A one-dimensional cluster A₄B₂ with contact forces

The real line holds four bosons A of mass 1 and two bosons B of mass 9. H = Σpᵢ²/2mᵢ + Σgᵢⱼδ(xᵢ − xⱼ) over 15 pairs (ħ = 1), where g(AA) = −1, g(AB) = −4 and g(BB) = 0. Is A₄B₂ stable, and where is the bottom E of its spectrum?

Decimal bounds, including those on the margin of stability, are rounded outwards (lower ones down, upper ones up). Percentages come from the printed bounds.

A pair of reduced mass μ has the cusp exp(−κ|x|), with κ = −μg: κ(AA) = 1 × 1/2 = 1/2, κ(AB) = 4 × 9/10 = 18/5 and κ(BB) = 0 × 9/2 = 0. So A₂ is bound at −½ × 1/2 × 1 = −1/4 and AB is bound at −½ × 18/5 × 4 = −36/5.

Hall–Post: the internal kinetic energy is the sum of the pairs' relative ones with weights (mᵢ + mⱼ)/22, and each weight divides that pair's energy. That gives E ≥ −6 × (1/4)/(1/11) − 8 × (36/5)/(5/11) = −7161/50 = −143.2200.

Barta: E is at least the least Hψ/ψ of any positive ψ. The product ψ of the 15 cusps cancels every δ, and decays in each gap at the rate a = Σκ of the pairs spanning it. With vᵢ = −∂ᵢ ln ψ/mᵢ, the nine orderings up to reflection have
ordering | a | v | Hψ/ψ = −Σ½mv² | probability
AAAABB | 87/10, 82/5, 231/10, 144/5, 72/5 | −87/10, −77/10, −67/10, −57/10, 8/5, 8/5 | −6461/50 | 0.0494
AAABAB | 87/10, 82/5, 231/10, 159/10, 72/5 | −87/10, −77/10, −67/10, 4/5, 3/2, 8/5 | −5273/50 | 0.0895
AAABBA | 87/10, 82/5, 231/10, 159/10, 87/10 | −87/10, −77/10, −67/10, 4/5, 4/5, 87/10 | −6677/50 | 0.1482
AABAAB | 87/10, 82/5, 82/5, 159/10, 72/5 | −87/10, −77/10, 0, 1/2, 3/2, 8/5 | −4013/50 | 0.1261
AABABA | 87/10, 82/5, 82/5, 159/10, 87/10 | −87/10, −77/10, 0, 1/2, 4/5, 87/10 | −5417/50 | 0.2087
AABBAA | 87/10, 82/5, 82/5, 82/5, 87/10 | −87/10, −77/10, 0, 0, 77/10, 87/10 | −6749/50 | 0.1012
ABAAAB | 87/10, 159/10, 82/5, 159/10, 72/5 | −87/10, −4/5, −1/2, 1/2, 3/2, 8/5 | −2681/50 | 0.1300
ABAABA | 87/10, 159/10, 82/5, 159/10, 87/10 | −87/10, −4/5, −1/2, 1/2, 4/5, 87/10 | −817/10 | 0.1076
BAAAAB | 72/5, 159/10, 82/5, 159/10, 72/5 | −8/5, −3/2, −1/2, 1/2, 3/2, 8/5 | −1277/50 | 0.0393
The least value, in AABBAA, proves E ≥ −6749/50 = −134.9800. The probabilities go as 1/Πa, halved for AABBAA, ABAABA and BAAAAB with no separate mirror image, and averaging with their unrounded values gives E ≤ −98.7659.

The v need not be a gradient. Squaring ∂ᵢ + mᵢvᵢ proves E ≥ −max Σ½mv² whenever the separation speeds of two neighbours, before and after their exchange, add up to at least −2g: 2 for AA, 8 for AB and 0 for BB. The optimum rounds to this, with v reversed and negated in mirror images.
ordering | v | Σ½mv²
AAAABB | −8.09, −7.09, −6.09, −5.09, 1.46, 1.46 | 108.5406
AAABAB | −8.36, −7.36, −6.36, −0.08, 1.37, 2.38 | 108.71145
AAABBA | −7.98, −6.98, −5.98, 0.73, 0.73, 7.72 | 108.6759
AABAAB | −8.43, −7.43, −1.3, 0.42, 1.42, 2.85 | 108.38755
AABABA | −8.27, −7.27, −0.84, 0.45, 1.6, 8.17 | 108.7938
AABBAA | −7.85, −6.85, 0, 0, 6.85, 7.85 | 108.545
ABAAAB | −8.47, −2.4, −0.53, 0.47, 1.47, 3.19 | 108.91425
ABAABA | −8.35, −2.07, −0.5, 0.5, 2.07, 8.35 | 108.5366
BAAAAB | −3.43, −1.5, −0.5, 0.5, 1.5, 3.43 | 108.3841
In AAABBA, for instance, AA has 2 × 1 = 2, AB has 6.71 + 1.29 = 8 with AABABA, BB has 2 × 0 = 0 and BA has 6.99 + 1.01 = 8 with AAABAB. Hence E ≥ −108.91425.

For an upper bound, let the rate in a gap depend freely on the two groups that it separates: a = 8.1 for A–A₃B₂, 19.9 for B–A₄B, 15.4 for A₂–A₂B₂, 20.9 for AB–A₃B, 27.7 for B₂–A₄, 22 for A₃–AB₂ and 21.2 for A₂B–A₂B.
ordering | probability | v | Σ½mv² | contacts Σga
AAAABB | 0.0663 | −8.1, −7.3, −6.6, −5.7, 13/15, 199/90 | 122.9 | −8.1 − 15.4 − 22 − 110.8 = −156.3
AAABAB | 0.0878 | −8.1, −7.3, −6.6, 11/90, 1, 199/90 | 103.8 | −8.1 − 15.4 − 88 − 83.6 − 79.6 = −274.7
AAABBA | 0.2157 | −8.1, −7.3, −6.6, 11/90, 64/45, 8.1 | 123.2 | −8.1 − 15.4 − 88 − 32.4 = −143.9
AABAAB | 0.0911 | −8.1, −7.3, −29/45, 0.3, 1, 199/90 | 83.86 | −8.1 − 61.6 − 84.8 − 20.9 − 79.6 = −255
AABABA | 0.2239 | −8.1, −7.3, −29/45, 0.3, 64/45, 8.1 | 103.3 | −8.1 − 61.6 − 84.8 − 83.6 − 32.4 = −270.5
AABBAA | 0.1519 | −8.1, −7.3, −29/45, 29/45, 7.3, 8.1 | 122.6 | −8.1 − 61.6 − 61.6 − 8.1 = −139.4
ABAAAB | 0.0671 | −8.1, −64/45, −0.3, 0.3, 1, 199/90 | 64.50 | −32.4 − 83.6 − 21.2 − 20.9 − 79.6 = −237.7
ABAABA | 0.0825 | −8.1, −64/45, −0.3, 0.3, 64/45, 8.1 | 83.90 | −32.4 − 83.6 − 21.2 − 83.6 − 32.4 = −253.2
BAAAAB | 0.0137 | −199/90, −1, −0.3, 0.3, 1, 199/90 | 45.09 | −79.6 − 20.9 − 21.2 − 20.9 − 79.6 = −222.2
The unrounded entries give E ≤ −105.2800, and sums of 3, 8 and 24 such functions, which lack in–out correlation between identical particles, give −106.1701, −106.3560 and −106.5004 (1.2 s).

Against E ≤ −106.5004, relative gaps are 34% for Hall–Post, 27% for Barta and 2.0% for the unrounded v, whose bound is −108.6501 (30 ms). Uncertified, the optimum's multipliers (and the trial state) give probability 0.227 (0.228) to AABABA, 0.250 (0.223) to AAABBA and 0.174 (0.155) to AABBAA, the trial state's three likeliest orderings, while ⟨δ⟩ is 3.86 (3.81) for AA, 6.07 (5.95) for AB and 7.17 (8.34) for BB.

The same bound on the fragments gives thresholds of at least −74.4247 for A + A₃B₂, at least −45.1560 for A₂ + A₂B₂, at least −41.9708 for B + A₄B, at least −35.1356 for AB + A₃B, at least −32.8572 for A₂B + A₂B, at least −21.0573 for A₃ + AB₂ and −5/2 for B₂ + A₄. So A₄B₂ is stable, by at least 32.0757, or about 30% of |E|.